Order of two Bloch levels at k = (0, 1, 0) in a base-centred orthorhombic lattice with space group Cmcm

A particle in the infinite continuum has H = −∇² + V, with

V = −0.3 C₁ − 0.3 C₂
C₁ = cos x cos y
C₂ = cos x sin y sin z

The coordinates are the phases bᵢ·r of the conventional cell's reciprocal basis, so ∇² = ∂x² + 0.75∂y² + 1.25∂z², with energies in units of ħ²b₁²/2m. Reciprocal vectors G = (h, j, l) have integer entries with h + j even, and |G|² = h² + 0.75j² + 1.25l².

At Bloch vector k = (0, 1, 0), sector A is even under (x, y, z) → (−x, y, z) and (−x, y, −z + π), and odd under (x, −y, z + π). Sector B is even under (−x, y, z), (x, −y, z + π) and (x, −y, −z). Bound their lowest levels, E_A and E_B, and Δ = E_B − E_A.

Bounds are rounded outwards (lower ones down, upper ones up). Percentages, and bounds on Δ for this V, come from the printed numbers.

Term by term V ≥ −(0.3×1 + 0.3×1) = −0.6, and subdividing the cell proves V ≥ v = −0.425.

Sector A has symmetrized waves of kinetic energy 0.75, 2, 2.25, …, of which nine are needed.

function | kinetic energy t | mean square
f₁ = sin y | 0.75 | 1/2
f₂ = cos y sin z | 2 | 1/4
f₃ = cos x sin z | 2.25 | 1/4
f₄ = cos x sin 2y | 4 | 1/4
f₅ = cos 2x sin y | 4.75 | 1/4
f₆ = cos x cos 2y sin z | 5.25 | 1/8
f₇ = sin y cos 2z | 5.75 | 1/4
f₈ = cos 2x cos y sin z | 6 | 1/8
f₉ = cos 2x sin y cos 2z | 9.75 | 1/8

C₁f₁ = (1/2) f₄
C₂f₁ = (1/2) f₃ − (1/2) f₆
Vf₁ = −0.15 f₃ − 0.15 f₄ + 0.15 f₆
C₁f₃ = (1/2) f₂ + (1/2) f₈
C₂f₃ = (1/4) f₁ + (1/4) f₅ − (1/4) f₇ − (1/4) f₉
Vf₃ = −0.075 f₁ − 0.15 f₂ − 0.075 f₅ + 0.075 f₇ − 0.15 f₈ + 0.075 f₉

So f₁ has energy θ = 0.75, and squared couplings (after normalization) w₃ = 0.15²/2 = 0.01125, w₄ = 0.15²/2 = 0.01125 and w₆ = 0.15²/4 = 0.005625. Orthogonal to f₁ and f₃, H ≥ t + v ≥ 2 − 0.425 = 1.575. So E = 0.737 is a lower bound if the Schur complement of H − E on f₁ and f₃ is nonnegative. Each other function lowers that by at most the product of its couplings over t + v − E, which leaves 1/2 × [[a, b], [b, c]], with
a = 0.013 − 0.01125/2.838 − 0.005625/4.088 ≥ 0.00765
c = 0.7565 − 0.01125/0.838 − 0.0028125/3.588 − 0.0028125/4.588 − 0.005625/4.838 − (9/6400)/8.588 ≥ 0.74035
b = −0.075
As a > 0 and ac ≥ b², E_A ≥ 0.737. From above, f₁ + u f₃ has energy (0.75 − 0.15 u + 1.125 u²)/(1 + 0.5 u²), and u = 0.1 gives E_A ≤ 0.7426.

Sector B starts at t = 0.75, 1, 2, …, of which seven are needed.

function | t | mean square
g₁ = cos y | 0.75 | 1/2
g₂ = cos x | 1 | 1/2
g₃ = sin y sin z | 2 | 1/4
g₄ = cos x cos 2y | 4 | 1/4
g₅ = cos 2x cos y | 4.75 | 1/4
g₆ = cos x sin 2y sin z | 5.25 | 1/8
g₇ = cos 2x sin y sin z | 6 | 1/8

C₁g₁ = (1/2) g₂ + (1/2) g₄
C₂g₁ = (1/2) g₆
Vg₁ = −0.15 g₂ − 0.15 g₄ − 0.15 g₆
C₁g₂ = (1/2) g₁ + (1/2) g₅
C₂g₂ = (1/2) g₃ + (1/2) g₇
Vg₂ = −0.15 g₁ − 0.15 g₃ − 0.15 g₅ − 0.15 g₇

Here θ = 0.75, and w₂ = 0.15² = 0.0225, w₄ = 0.15²/2 = 0.01125 and w₆ = 0.15²/4 = 0.005625. Keeping g₁ and g₂, with E = 0.672 below 2 − 0.425:
a = 0.078 − 0.01125/2.903 − 0.005625/4.153 ≥ 0.0727
c = 0.328 − 0.01125/0.903 − 0.01125/3.653 − 0.005625/4.903 ≥ 0.3113
b = −0.15
As a > 0 and ac ≥ b², E_B ≥ 0.672. From above, g₁ + u g₂ has energy (0.75 − 0.3 u + u²)/(1 + u²), and u = 0.47 gives E_B ≤ 0.680.

So far −0.0706 ≤ Δ ≤ −0.057, which already puts B lower. Now let P project on a sector's n functions of least kinetic energy, listed above or not. Ritz's upper bound ignores the rest. Schur's lower bound keeps the couplings to them, but lowers V to −0.425 among them. Aronszajn's lowers W = V + 0.425 ≥ 0 to WP(PWP)⁻¹PW, and also bounds the second level, which Temple's inequality needs.

sector | n | Ritz (upper) | Schur | Aronszajn | Temple | (upper − best lower)/splitting | time
A | 1 | 0.750 | 0.734 | 0.734 | 0.715 | 25% | 4 ms
A | 3 | 0.7425 | 0.7370 | 0.7371 | 0.7281 | 8.4% | 5 ms
A | 7 | 0.737739 | 0.737718 | 0.737718 | 0.737638 | 0.033% | 4 ms
A | 18 | 0.73771963 | 0.73771959 | 0.73771959 | 0.73771926 | 6.2×10⁻⁵% | 6 ms
B | 1 | 0.75 | 0.48 | 0.52 | 0.33 | 359% | 5 ms
B | 3 | 0.6782 | 0.6731 | 0.6732 | 0.6334 | 7.8% | 5 ms
B | 7 | 0.67389 | 0.67367 | 0.67367 | 0.67111 | 0.34% | 4 ms
B | 16 | 0.67369289 | 0.67369206 | 0.67369207 | 0.67366888 | 0.0013% | 6 ms

Hence −0.06402756 ≤ Δ ≤ −0.06402670, and B is lower. Among all the levels at this k (uncertified), E_A is band 2 and E_B is band 1.

First-order perturbation theory gives Δ = 0, missing the splitting. Second order gives 0.75 − 0.01125/1.5 − 0.01125/3.25 − 0.005625/4.5 ≈ 0.737788 for A, which is provably too high, by about 0.11% of |Δ|. For B it gives 0.75 − 0.0225/0.25 − 0.01125/3.25 − 0.005625/4.5 ≈ 0.655288, which is provably too low, by about 29% of |Δ|.

With λV in place of V, the two unrounded second-order sums predict Δ ≈ −0.0825 λ².

λ | predicted | certified Δ
−1 | −0.0825 | [−0.0641, −0.0640]
0.25 | −0.00516 | [−0.00505, −0.00504]
0.5 | −0.0206 | [−0.0191, −0.0190]
1 | −0.0825 | [−0.0641, −0.0640]
2 | −0.330 | [−0.177, −0.176]
4 | −1.32 | [−0.384, −0.383]